Ising complete graph of five spins with a uniform cavity mode

With Pauli matrices X, Y, Z, and no cut-off on the quanta, whose energy is the unit,
H = h + a†a + gV(a + a†), g = 0.4,
h = 0.25(X₁ + X₂ + X₃ + X₄ + X₅) + 0.25(Z₁Z₂ + Z₁Z₃ + Z₁Z₄ + Z₁Z₅ + Z₂Z₃ + Z₂Z₄ + Z₂Z₅ + Z₃Z₄ + Z₃Z₅ + Z₄Z₅),
V = Z₁ + Z₂ + Z₃ + Z₄ + Z₅.
Enclose the lowest energy E.

Bounds are rounded outwards (lower ones down, upper ones up). Gaps come from the printed numbers.

h has the lowest level −1.509. With |A|² = A†A, dropping |a + gV|² leaves h − 0.16V² ≥ −2.131, where
V² = 5 + 2(Z₁Z₂ + Z₁Z₃ + Z₁Z₄ + Z₁Z₅ + Z₂Z₃ + Z₂Z₄ + Z₂Z₅ + Z₃Z₄ + Z₃Z₅ + Z₄Z₅).
The bound ignores the commutators
C = [h, V] = −0.5i(Y₁ + Y₂ + Y₃ + Y₄ + Y₅),
D = [V, C] = −X₁ − X₂ − X₃ − X₄ − X₅,
C†C = 1.25 + 0.5(Y₁Y₂ + Y₁Y₃ + Y₁Y₄ + Y₁Y₅ + Y₂Y₃ + Y₂Y₄ + Y₂Y₅ + Y₃Y₄ + Y₃Y₅ + Y₄Y₅).

Eigenstates have ⟨[H, Va]⟩ = ⟨(C − V)a − gV²⟩ = 0. Adding cg times this and its adjoint turns the square into |a + g(1 − c)V − gcC|², and leaves h − g²[(1 + c²)V² − c(1 − c)D + c²C†C]. Its lowest level, a lower bound on E for any c, is at least −2.101 at c = 0.05, −2.086 at 0.1, −2.086 at 0.15, −2.103 at 0.2 and −2.141 at 0.25 (near the best of eleven values tried, 20 ms in all). For c = 0.15 the operator is
h − 0.1636V² + 0.0204D − 0.0036C†C = −0.8225 + 0.2296(X₁ + X₂ + X₃ + X₄ + X₅) − 0.0018(Y₁Y₂ + Y₁Y₃ + Y₁Y₄ + Y₁Y₅ + Y₂Y₃ + Y₂Y₄ + Y₂Y₅ + Y₃Y₄ + Y₃Y₅ + Y₄Y₅) − 0.0772(Z₁Z₂ + Z₁Z₃ + Z₁Z₄ + Z₁Z₅ + Z₂Z₃ + Z₂Z₄ + Z₂Z₅ + Z₃Z₄ + Z₃Z₅ + Z₄Z₅).

The adiabatic bound works with the coordinate q = (a + a†)/2 instead. The zero-point energy of an oscillator of frequency κ gives a†a ≥ (1 − κ²)q² − (1 − κ)/2, and what is left can be minimized at each q. The lowest level of h + 0.8qV is concave in q, so it lies above its chords, and its slope is at most 4 in size. At q = 0, ±0.4, …, ±2.4 it is at least −1.509, −1.689, −2.225, −3.106, −4.31, −5.741, −7.265. With κ = 0.1 the worst piece is 1.414 − 3.5775q + 0.99q² − 0.45, at q ≈ 1.807, so E ≥ −2.268. A finer and wider grid gives −2.251 at κ = 0.1, and a coherent state at q = 1.8 gives E ≤ −1.766.

Ritz gives −1.668 with 1 quantum, −1.735 with 2, −1.813 with 4, −1.895 with 8 and −1.9072054 with 16. From below, E ≥ x if every 32×32 pivot Fₙ = h + n − x − (n + 1)g²VFₙ₊₁⁻¹V is positive, where a completed square shows Fₙ ≥ n/2 for large n. With that and Ritz at 26 quanta, E is in [−1.9072067, −1.9072066] (80 ms). Relative to the shift from h's level (≈ 0.398) the gaps are 56% (square), 45% (commutator) and 86% (adiabatic).

uncertified means | h | V² | D | C†C
lowest level at c = 0 | −0.41 | 10.77 | 4.51 | 0.51
at c = 0.15 | −0.07 | 12.81 | 4.20 | 0.44
Ritz state, with ⟨a†a⟩ ≈ 1.9 | 0.24 | 13.69 | 3.39 | 1.64

As g varies, with the lower bounds on the left:
g | square | commutator (c) | adiabatic (κ) | E | coherent state
0.1 | −1.530 | −1.524 (0.25) | −1.529 (0.96) | [−1.519, −1.518] | −1.508
0.2 | −1.596 | −1.573 (0.25) | −1.592 (0.85) | [−1.551, −1.550] | −1.508
0.3 | −1.735 | −1.681 (0.25) | −1.710 (0.6) | [−1.619, −1.618] | −1.508
0.4 | −2.131 | −2.086 (0.15) | −2.251 (0.1) | [−1.908, −1.907] | −1.766
0.6 | −6.584 | −6.583 (0.01) | −7.058 (0.05) | [−6.564, −6.563] | −6.559
0.8 | −13.538 | −13.538 (0.01) | −14.029 (0) | [−13.530, −13.529] | −13.528